An electron around a charged core in a spherical shell: local-energy bounds

In effective atomic units, H = −½∇² − 0.0625/r⁴ + 1/r acts in the 3D continuum region 0.5 < r < 1.5, with ψ = 0 on both walls. The core's polarizability is 0.125. Bound E, the lowest level with ℓ = 2, from both sides. Levels are counted within that sector.

Bounds, including intermediate ones, are rounded outwards (lower ones down, upper ones up). Gaps and shortfalls come from the printed numbers.

Since −0.0625/r⁴ + 1/r ≥ 53/81, and the lowest level without it is at least 8.166, E ≥ 8.820.

Put r = 0.5 + x and write the radial function as f(x)/r. On 0 < x < 1,
  Hf = [−(1 + 8x + 24x² + 32x³ + 16x⁴)f″ + (26 + 120x + 144x² + 32x³)f]/(2 + 16x + 48x² + 64x³ + 32x⁴).
The boundary conditions are f(0) = 0 and f(1) = 0. If f > 0 inside, E lies between the extremes of the local energy e = Hf/f (Barta). For e to stay finite, f needs f″(0) = 0 and f″(1) = 0.

Degree 4 allows:
  f = x(1 − x)(1 + x − x²) = x − 2x³ + x⁴,
  f′ = 1 − 6x² + 4x³,
  f″ = −12x + 12x²,
  (2 + 16x + 48x² + 64x³ + 32x⁴)·Hf = 38x + 204x² + 284x³ − 86x⁴ − 360x⁵ − 112x⁶ + 32x⁷,
  e = (19 + 121x + 263x² + 220x³ + 40x⁴ − 16x⁵)/(1 + 9x + 31x² + 48x³ + 24x⁴ − 16x⁵ − 16x⁶).
Expand both polynomials in x^j(1 − x)^(6 − j):
j | numerator | denominator | ratio
0 | 19 | 1 | 19.0
1 | 235 | 15 | 15.7
2 | 1153 | 91 | 12.7
3 | 2862 | 282 | 10.1
4 | 3773 | 459 | 8.2
5 | 2495 | 351 | 7.1
6 | 647 | 81 | 8.0
The denominators are positive, so f has no other zero and e is a weighted mean of the ratios. Rows 5 and 0 prove 7.1 ≤ E ≤ 19.0.

Degree 6 does better:
  f = x(1 − x)(4 + 4x + 9x² − 16x³ + 5x⁴) = 4x + 5x³ − 25x⁴ + 21x⁵ − 5x⁶,
  f′ = 4 + 15x² − 100x³ + 105x⁴ − 30x⁵,
  f″ = 30x − 300x² + 420x³ − 150x⁴,
  (2 + 16x + 48x² + 64x³ + 32x⁴)·Hf = 74x + 540x² + 1966x³ + 3108x⁴ − 1494x⁵ − 6090x⁶ − 296x⁷ + 2352x⁸ − 160x⁹,
  e = (37 + 307x + 1290x² + 2844x³ + 2097x⁴ − 948x⁵ − 1096x⁶ + 80x⁷)/(4 + 36x + 137x² + 280x³ + 285x⁴ + 8x⁵ − 248x⁶ − 96x⁷ + 80x⁸).
Expand both polynomials in x^j(1 − x)^(8 − j):
j | numerator | denominator | ratio
0 | 37 | 4 | 9.250
1 | 603 | 68 | 8.868
2 | 4475 | 501 | 8.932
3 | 19103 | 2082 | 9.175
4 | 49002 | 5280 | 9.281
5 | 74497 | 8172 | 9.116
6 | 63915 | 7209 | 8.866
7 | 27837 | 3078 | 9.044
8 | 4611 | 486 | 9.488
Rows 6 and 8 prove 8.866 ≤ E ≤ 9.488. Subdivision sharpens that to 9.014 ≤ E ≤ 9.488, with e least near x = 0.10.

The next level in the sector is Δ ≈ 15.4 higher. Polynomials fitted to flatten e about a numerical solution's energy, checked exactly, give:
degree | lower | upper | gap/Δ | seconds
6 | 9.00 | 9.18 | 0.012 | 0.01
8 | 9.03 | 9.15 | 0.0078 | 0.01
10 | 9.0849 | 9.0947 | 6.4e-4 | 0.01
12 | 9.08919 | 9.09014 | 6.2e-5 | 0.02
15 | 9.089647 | 9.089667 | 1.3e-6 | 0.03
18 | 9.08965683 | 9.08965703 | 1.3e-8 | 0.04

At E ≈ 9.090 the eigenfunction's series begins x + 1.30x³ − 7.33x⁴ + 11.7x⁵, and f/4 begins x + 1.25x³ − 6.25x⁴ + 5.25x⁵. The printed f of degree 6 has ⟨r⟩ ≈ 1.032, against 1.032 for the eigenfunction (both uncertified). Its bounds are 0.031 Δ apart, while its mean energy is only 1.5e-6 Δ above E (from unrounded values). The comparison bound falls short of the best upper bound by 0.018 Δ (potential's minimum).

Local-energy bounds on the lowest level at four values of ℓ:
ℓ | lower | upper
0 | 5.878 | 5.879
1 | 6.972 | 6.973
2 | 9.089 | 9.090
3 | 12.112 | 12.113
So E lies above the lowest levels of ℓ = 0 and 1, and below every level of ℓ = 3.